A ground-state bootstrap for a spin-½ chain with XXZ, ZXX, XZ and ZX terms

Each site n ∈ ℤ has a spin ½, with Pauli matrices Xₙ, Yₙ, Zₙ, and

H = Σₙ [−XₙXₙ₊₁Zₙ₊₂ − ZₙXₙ₊₁Xₙ₊₂ + 1.5 (XₙZₙ₊₁ + ZₙXₙ₊₁)].

Without a trial state, bound ⟨ZₙZₙ₊₁⟩ and the energy per site, e, in every translation-invariant ground state.

Bounds are rounded outwards (lower ones down, upper ones up). Widths and percentages come from the printed bounds.

A ground state is stationary and no local operator A can lower its energy, so ⟨[H, A]⟩ = 0 and ⟨A†[H, A]⟩ ≥ 0. Here

[H, Xₙ] = 2i(1.5Xₙ₋₁Yₙ + 1.5YₙXₙ₊₁ − Xₙ₋₂Xₙ₋₁Yₙ − YₙXₙ₊₁Xₙ₊₂),
[H, Yₙ] = 2i(−1.5Xₙ₋₁Xₙ + 1.5Zₙ₋₁Zₙ − 1.5XₙXₙ₊₁ + 1.5ZₙZₙ₊₁ + Xₙ₋₂Xₙ₋₁Xₙ − Zₙ₋₂Xₙ₋₁Zₙ − Xₙ₋₁ZₙZₙ₊₁ − Zₙ₋₁ZₙXₙ₊₁ + XₙXₙ₊₁Xₙ₊₂ − ZₙXₙ₊₁Zₙ₊₂),
[H, Zₙ] = 2i(−1.5Zₙ₋₁Yₙ − 1.5YₙZₙ₊₁ + Zₙ₋₂Xₙ₋₁Yₙ + Xₙ₋₁YₙZₙ₊₁ + Zₙ₋₁YₙXₙ₊₁ + YₙXₙ₊₁Zₙ₊₂).

A semidefinite program over locally translation-invariant density matrices on four spins gives only ⟨ZₙZₙ₊₁⟩ ≥ −1. Each line adds one equation, or the real part of one inequality, rescaled and with its strings translated to the origin. It was picked for its gain and brevity, from up to 12 violated ones tried at that step. Its value at the previous optimum and the program's new bound follow. Any last steps that gained almost nothing are left out.
- A = Y₁: ⟨3X₁X₂ − 3Z₁Z₂ − 2X₁X₂X₃ + X₁Z₂Z₃ + 2Z₁X₂Z₃ + Z₁Z₂X₃⟩ = 0 (was 3.00), and now ⟨ZₙZₙ₊₁⟩ ≥ −0.727.
- A = 2X₁ + 2Z₁ − iZ₁Y₂: ⟨24X₁X₂ − 15X₁Z₂ − 33Z₁X₂ + 36Z₁Z₂ − 16X₁X₂X₃ + 26X₁X₂Z₃ − 8X₁Z₂X₃ − 4X₁Z₂Z₃ + 30Z₁X₂X₃ − 16Z₁X₂Z₃ − 12Z₁Z₂X₃⟩ ≥ 0 (was −44.79), and now ⟨ZₙZₙ₊₁⟩ ≥ −0.610.
- A = X₁ − 2Z₂ − 2iZ₁Y₂: ⟨16X₁ − 15X₁Z₂ + 12Y₁Y₂ − 51Z₁X₂ − 24Z₁Z₃ + 26X₁X₂Z₃ − 8X₁Z₂X₃ − 8Y₁Y₂X₃ + 42Z₁X₂X₃ + 16Z₁X₃Z₄⟩ ≥ 24 (was 17.34), and now ⟨ZₙZₙ₊₁⟩ ≥ −0.591.

Starting afresh from ⟨ZₙZₙ₊₁⟩ ≤ 1:
- A = Y₁: ⟨3X₁X₂ − 3Z₁Z₂ − 2X₁X₂X₃ + X₁Z₂Z₃ + 2Z₁X₂Z₃ + Z₁Z₂X₃⟩ = 0 (was −3.00), and now ⟨ZₙZₙ₊₁⟩ ≤ 0.801.
- A = Z₁ + iY₁Z₂: ⟨2X₁ − 6X₁Z₂ − 3Z₁X₂ − 3Z₁Z₃ + 5X₁X₂Z₃ + 3Z₁X₂X₃ + 2Z₁X₂Z₄⟩ ≥ 3 (was −0.80), and now ⟨ZₙZₙ₊₁⟩ ≤ 0.760.
- A = X₁Y₂: ⟨3X₁ + 2Z₁Z₂ − 2X₁X₃ + 2Z₁Z₃ + 3X₁X₂X₃ − 3X₁Y₂Y₃ − 3X₁Z₂Z₃ − 2X₁X₂X₃X₄ + 2X₁X₂Y₃Y₄ + 2X₁Z₂X₃Z₄⟩ = 0 (was 3.62), and now ⟨ZₙZₙ₊₁⟩ ≤ 0.702.
- A = 2Z₁ − X₂ + 2iY₁Z₂: ⟨16X₁ − 51X₁Z₂ + 12Y₁Y₂ − 15Z₁X₂ − 24Z₁Z₃ + 42X₁X₂Z₃ − 8X₁Y₂Y₃ − 8X₁Z₂X₃ + 26Z₁X₂X₃ + 16Z₁X₂Z₄⟩ ≥ 24 (was 21.86), and now ⟨ZₙZₙ₊₁⟩ ≤ 0.697.

Starting afresh from e ≤ 2.662:
- A = Y₁ + 2iX₁X₂: ⟨4X₁ − 15X₁Z₂ − 6Y₁Y₂ − 15Z₁X₂ − 6X₁X₃ + 11X₁X₂Z₃ + 4X₁Y₂Y₃ + 11Z₁X₂X₃ + 4X₁X₂X₄⟩ ≥ 6 (was −37.64), and now e ≤ 0.215.
- A = 2Z₁ + iY₁Z₂: ⟨8X₁ − 21X₁Z₂ − 15Z₁X₂ − 12Z₁Z₃ + 22X₁X₂Z₃ + 18Z₁X₂X₃ + 8Z₁X₂Z₄⟩ ≥ 12 (was −12.57), and now e ≤ 0.046.
- A = Y₁X₂ + 2Z₁Y₂: ⟨15X₁Z₂ − 12Y₁Y₂ + 45Z₁X₂ − 12X₁X₃ − 12Z₁Z₃ − 12X₁X₂Z₃ + 8Y₁Y₂X₃ − 32Z₁X₂X₃ + 8Z₁X₂Z₄ + 8X₁X₃X₄⟩ ≤ 0 (was 30.97), and now e ≤ −0.039.

The state may be averaged over complex conjugation and over the Pauli strings that commute with H, which settles many equations. With the remaining ones that fit the window (for single strings A within it), and the inequalities of all A on k adjacent spins, the bounds are as follows. Widths are those of e, relative to the estimate |e| ≈ 2.61099 from the trial state below.

spins | k | equations | ⟨ZₙZₙ₊₁⟩ | e | width / |e| | time
3 | 1 | 1 | −0.780 to 0.829 | −3.190 to 0.001 | 122% | 0.06 s
4 | 2 | 5 | −0.532 to 0.587 | −2.662 to −0.717 | 74% | 0.1 s
5 | 3 | 22 | −0.184 to 0.331 | −2.647 to −1.625 | 39% | 2 s
6 | 3 | 94 | −0.056 to 0.211 | −2.617 to −1.722 | 34% | 30 s

A matrix-product state of bond dimension 32 has ⟨ZₙZₙ₊₁⟩ = 0.1075 and proves e ≤ −2.61099. On five spins:

conditions | ⟨ZₙZₙ₊₁⟩
equations only | −0.566 to 0.614
equations, k = 1 | −0.501 to 0.607
equations, k = 2 | −0.394 to 0.426
equations, k = 3 | −0.184 to 0.331
e ≤ −2.61099 only | −0.039 to 0.244
equations, k = 3, e ≤ −2.61099 | 0.077 to 0.139

The interval from commutators, of width 0.515, is 1.8 times wider than the one from the trial energy, of width 0.283. On five spins positivity alone gives e ≥ −2.647, and commutators add nothing to these digits. Without a trial state, the best bounds are −0.056 ≤ ⟨ZₙZₙ₊₁⟩ ≤ 0.211 and −2.617 ≤ e ≤ −1.722. They come from the first table's row for six spins. The programs' certificates are not printed.